Quantum Max Cut on a ring of 11

On 11 qubits, hᵢⱼ = (1 − SWAPᵢⱼ)/2 projects on a singlet. Bound the top eigenvalue λ of Σ hᵢⱼ over the 11 edges 1–2, 1–11, 2–3, 3–4, 4–5, 5–6, 6–7, 7–8, 8–9, 9–10, 10–11.

Bounds are rounded outwards (lower ones down, upper ones up). Percentages come from the printed bounds, and the share of λ that the matching achieves is rounded down.

Any state's score bounds λ from below. A maximum cut, {1,3,5,7,9,11} | {2,4,6,8,10}, misses 1–11, and scores 10/2 as a product state. Singlets on the matching 1–11, 3–4, 5–6, 7–8, 9–10 leave 1/4 on the other edges, and score 5 + 6/4 = 6.5.

From above, a star of d edges has Σh ≤ (d+1)/2, so the positive parts of 2⟨h⟩ − 1 form a fractional matching. Its dual, yᵢ + yⱼ ≥ 1 with y = 1/2 on every vertex, gives λ ≤ (11 + 5.5)/2 = 8.25.

Squares of Hermitian operators are nonnegative, and expand by h² = h and {hᵢⱼ, hᵢₖ} = (hᵢⱼ + hᵢₖ − hⱼₖ)/2. Images are under the 22 symmetries generated by (2 11)(3 10)(4 9)(5 8)(6 7) and (1 2 3 4 5 6 7 8 9 10 11).
  (3 − 2(h₁,₂ + h₁,₁₁))² = 9 − 6(h₁,₂ + h₁,₁₁) − 2h₂,₁₁, weight 1, 11 images
The weighted sum is ≥ 0, with constant 11×9 = 99. Dropping non-edges, each coefficient of −h should reach 12:
  11 edges like 1–2: 2×6 = 12
So λ ≤ 99/12 = 8.25.

Diagonalization certifies 7.4689 ≤ λ ≤ 7.4690. Measured from the lower end, the stars are 10% off and these squares 10%. At level k of a hierarchy, a semidefinite program finds the best sum of squares of degree-k polynomials in Paulis or swaps:
  Pauli level 1 (5 moments): λ ≤ 10.6659, 43% off
  swap level 1 (65 moments): λ ≤ 7.7956, 4.4% off
  Pauli level 2 (65 moments): λ ≤ 7.6358, 2.2% off
  swap level 1 plus products of two edges (128 moments): λ ≤ 7.5406, 0.96% off

Uncertified ⟨h⟩ at swap level 1 (in brackets, one of several top eigenstates, symmetrized), for one edge of each symmetry class: 0.71 (0.68) on 1–2. The relaxation puts 17.751 on the 55 pairs within {1…11}, where a total spin ≥ 1/2 allows (11 − 1)(11 + 3)/8 = 17.5. That constraint alone gives 7.7651, closing 9% of the gap.

Total spin 11/2 scores 0. For each lower total spin S, the top eigenvalue, and its bound from swap level 1 with ⟨hS²⟩ = S(S+1)⟨h⟩ imposed:
  S = 9/2, irrep [10,1], dimension 11 − 1 = 10: 1.959; bound 2.161
  S = 7/2, irrep [9,2], dimension 55 − 11 = 44: 3.825; bound 4.261
  S = 5/2, irrep [8,3], dimension 165 − 55 = 110: 5.470; bound 6.001
  S = 3/2, irrep [7,4], dimension 330 − 165 = 165: 6.742; bound 7.187
  S = 1/2, irrep [6,5], dimension 462 − 330 = 132: 7.469; bound 7.744
Only S = 1/2 has a bound reaching λ.

By the printed squares alone, the matching achieves 6.5/8.25 ≥ 78.7% of λ. With an integral matching the star formula would read (11 + 5)/2 = 8, which the squares miss but diagonalization confirms.